Thermal magnetization of the spin-½ XY ferromagnet in a field on the chain at T = 3

The infinite chain has a site at each integer. Bonds join sites that differ by 1. Each site has Pauli matrices X, Y, Z, and H is the sum of −XᵢXⱼ − YᵢYⱼ over bonds and −3 Zᵢ over sites. Bound ⟨Z₁⟩, where spin 1 is on the site at 0, in any equilibrium state at temperature T = 3 that has all of H's symmetries.

Bounds are rounded outwards (lower ones down, upper ones up), unless marked "about". Gaps come from the printed numbers.

In equilibrium no local operator a can lower the free energy, which gives the energy–entropy balance ⟨a†[H,a]⟩/T ≥ ⟨a†a⟩ ln(⟨a†a⟩/⟨aa†⟩). The right side is convex, and so at least its tangent (1 + t)⟨a†a⟩ − c⟨aa†⟩ whenever c ≥ eᵗ.

Let spins 2, 3 and 4 be those at positions 1, −1 and 2. Then [H, X₁] = 2iZ₁Y₂ + 2iZ₁Y₃ − 6iY₁ and [H, Z₁] = 2iY₁X₂ + 2iY₁X₃ − 2iX₁Y₂ − 2iX₁Y₃, and so on. Symmetry, with complex conjugation, reduces the averages needed below to m₁ = ⟨Z₁⟩, m₂ = ⟨X₁X₂⟩, m₃ = ⟨Z₁X₂X₃⟩ and m₄ = ⟨Z₁Z₂⟩. Each inequality is scaled to whole numbers.

For a lower bound:
a = Z₂ + X₁X₂ + Y₁Y₂ + Z₁ has ⟨a†a⟩ = 4, ⟨aa†⟩ = 4 and ⟨a†[H,a]⟩ = 16m₂ − 16m₃, and with t = 0, c = 1 gives m₂ − m₃ ≥ 0.
a = X₂ + X₁Z₂ + iY₁ + iZ₁Y₂ has ⟨a†a⟩ = 4 − 4m₄, ⟨aa†⟩ = 4 + 4m₄ and ⟨a†[H,a]⟩ = −16m₂, and with t = −1/4, c = 11/14 gives 3 − 112m₂ + 129m₄ ≥ 0.
a = X₂ + iY₂ + X₁ + iY₁ has ⟨a†a⟩ = 4 − 4m₁ + 4m₂, ⟨aa†⟩ = 4 + 4m₁ + 4m₂ and ⟨a†[H,a]⟩ = −24 + 32m₁ − 8m₂ + 8m₃ − 8m₄, and with t = −1, c = 3/8 gives −39 + 73m₁ − 7m₂ + 16m₃ − 16m₄ ≥ 0.
a = X₂ + iY₂ − X₁ − iY₁ has ⟨a†a⟩ = 4 − 4m₁ − 4m₂, ⟨aa†⟩ = 4 + 4m₁ − 4m₂ and ⟨a†[H,a]⟩ = −24 + 16m₁ + 40m₂ − 8m₃ + 8m₄, and with t = −2, c = 1/7 gives −9 + 5m₁ + 23m₂ − 7m₃ + 7m₄ ≥ 0.
Added with weights 126, 1, 9, 2, these make −366 + 667m₁ − 3m₂ + 4m₃ − m₄ ≥ 0. As no m exceeds 1 in size, m₁ ≥ 358/667, about 0.537.

For an upper bound:
a = X₂ − iY₂ + X₁ − iY₁ has ⟨a†a⟩ = 4 + 4m₁ + 4m₂, ⟨aa†⟩ = 4 − 4m₁ + 4m₂ and ⟨a†[H,a]⟩ = 24 + 16m₁ + 40m₂ − 8m₃ − 8m₄, and with t = 3/2, c = 9/2 gives 12 − 17m₁ + 16m₂ − 2m₃ − 2m₄ ≥ 0.
a = X₂ − iY₂ − X₁ + iY₁ has ⟨a†a⟩ = 4 + 4m₁ − 4m₂, ⟨aa†⟩ = 4 − 4m₁ − 4m₂ and ⟨a†[H,a]⟩ = 24 + 32m₁ − 8m₂ + 8m₃ + 8m₄, and with t = 2, c = 15/2 gives 39 − 47m₁ − 31m₂ + 4m₃ + 4m₄ ≥ 0.
Added with weights 2, 1, these make 63 − 81m₁ + m₂ ≥ 0. As no m exceeds 1 in size, m₁ ≤ 64/81, about 0.790.

Imposing this for every a on k connected sites, at 12 equally spaced t up to ±2.75, with stationarity and positive density matrices on k + 1 sites, is a semidefinite program. Gaps are relative to a 14-site cluster's uncertified 0.69.
k | shapes of k sites | unknown averages | m₁ ≥ | m₁ ≤ | gap | time
1 | 1 | 3 | 0.319 | 0.793 | 69% | 0.3 s
2 | 1 | 8 | 0.600 | 0.754 | 22% | 0.1 s
3 | 1 | 23 | 0.645 | 0.735 | 13% | 0.9 s
4 | 1 | 71 | 0.661 | 0.724 | 9.1% | 42 s

At k = 3, the range is [−1.000, 1.000] without the balance inequalities, [0.645, 1.000] with only the negative t, [0.434, 0.735] with only the positive t, and [0.639, 0.753] with four t up to ±2.25. Leaving out stationarity changes neither end by as much as 0.001. At other temperatures, with the t spaced to suit, it is [0.233, 0.250] at T = 12, [0.418, 0.467] at T = 6, [0.837, 0.921] at T = 3/2 and [0.954, 0.991] at T = 3/4.